A one-dimensional cluster A₂B₂ with contact forces

The real line holds two bosons A of mass 1 and two bosons B of mass 4. H = Σpᵢ²/2mᵢ + Σgᵢⱼδ(xᵢ − xⱼ) over six pairs (ħ = 1), where g(AA) = −1, g(AB) = −4 and g(BB) = 1. Is A₂B₂ stable, and where is the bottom E of its spectrum?

Decimal bounds, including those on the margin of stability, are rounded outwards (lower ones down, upper ones up). Percentages come from the printed bounds.

A pair of reduced mass μ has the cusp exp(−κ|x|), with κ = −μg: κ(AA) = 1 × 1/2 = 1/2, κ(AB) = 4 × 4/5 = 16/5 and κ(BB) = −1 × 2 = −2. So A₂ is bound at −½ × 1/2 × 1 = −1/4 and AB is bound at −½ × 16/5 × 4 = −32/5.

Hall–Post: the internal kinetic energy is the sum of the pairs' relative ones with weights (mᵢ + mⱼ)/10, and each weight divides that pair's energy. Dropping the BB repulsion leaves E ≥ −(1/4)/(1/5) − 4 × (32/5)/(1/2) = −1049/20 = −52.4500.

Barta: E is at least the least Hψ/ψ of any positive ψ. The product ψ of the six cusps cancels every δ, and decays in each gap at the rate a = Σκ of the pairs spanning it. With vᵢ = −∂ᵢ ln ψ/mᵢ, the four orderings up to reflection have
ordering | a | v | Hψ/ψ = −Σ½mv² | probability
AABB | 69/10, 64/5, 22/5 | −69/10, −59/10, 21/10, 11/10 | −4761/200 − 3481/200 − 441/50 − 121/50 = −1049/20 | 0.1540
ABAB | 69/10, 49/10, 22/5 | −69/10, 1/2, 1/2, 11/10 | −4761/200 − 1/2 − 1/8 − 121/50 = −537/20 | 0.4023
ABBA | 69/10, 49/10, 69/10 | −69/10, 1/2, −1/2, 69/10 | −4761/200 − 1/2 − 1/2 − 4761/200 = −4861/100 | 0.1283
BAAB | 22/5, 49/10, 22/5 | −11/10, −1/2, 1/2, 11/10 | −121/50 − 1/8 − 1/8 − 121/50 = −509/100 | 0.3154
The least value, in AABB, proves E ≥ −1049/20 = −52.4500. The probabilities go as 1/Πa, halved for ABBA and BAAB with no separate mirror image, and averaging with their unrounded values gives E ≤ −26.7197.

The v need not be a gradient. Squaring ∂ᵢ + mᵢvᵢ proves E ≥ −max Σ½mv² whenever the separation speeds of two neighbours, before and after their exchange, add up to at least −2g: 2 for AA, 8 for AB and −2 for BB. The optimum rounds to this, with v reversed and negated in mirror images.
ordering | v | Σ½mv²
AABB | −5.64, −4.64, 1.79, 0.79 | 34.326
ABAB | −6.5, −0.92, 0.65, 2.38 | 34.35785
ABBA | −5.77, 0.5, −0.5, 5.77 | 34.2929
BAAB | −2.92, −0.5, 0.5, 2.92 | 34.3556
In ABAB, for instance, AB has 5.58 + 2.42 = 8 with BAAB, BA has 1.57 + 6.43 = 8 with AABB and AB has 1.73 + 6.27 = 8 with ABBA. Hence E ≥ −34.35785.

For an upper bound, let the rate in a gap depend freely on the two groups that it separates: a = 6.3 for A–AB₂, 7.3 for B–A₂B, 11.7 for A₂–B₂ and 7.6 for AB–AB.
ordering | probability, rounded to sum to 1 | v | Σ½mv² | contacts Σga
AABB | 0.2441 | −6.3, −5.4, 1.1, 1.825 | 43.51 | −6.3 − 46.8 + 7.3 = −45.8
ABAB | 0.3759 | −6.3, −0.325, 0.3, 1.825 | 26.76 | −25.2 − 30.4 − 29.2 = −84.8
ABBA | 0.2178 | −6.3, −0.325, 0.325, 6.3 | 40.11 | −25.2 + 7.6 − 25.2 = −42.8
BAAB | 0.1622 | −1.825, −0.3, 0.3, 1.825 | 13.41 | −29.2 − 7.6 − 29.2 = −66
The unrounded entries give E ≤ −31.4896, and sums of 3, 8 and 24 such functions, with identical particles told apart and then symmetrized, give −32.0212, −32.3188 and −32.3555 (0.79 s).

Against E ≤ −32.3555, relative gaps are 62% for Hall–Post, 62% for Barta and 6.1% for the unrounded v, whose bound is −34.3302 (9 ms). Dropping the BB repulsion lowers that to −37.028. Uncertified, the optimum's multipliers (and the trial state) give probability 0.324 (0.375) to ABAB, 0.320 (0.270) to AABB and 0.267 (0.224) to ABBA, the trial state's three likeliest orderings, while ⟨δ⟩ is 2.90 (2.82) for AA, 4.24 (4.06) for AB and 2.01 (3.08) for BB.

The same bound on the fragments gives thresholds of at least −14.8158 for A + AB₂, at least −14.7354 for B + A₂B, −64/5 for AB + AB and −1/4 for A₂ + B₂. So A₂B₂ is stable, by at least 17.5397, or about 54% of |E|.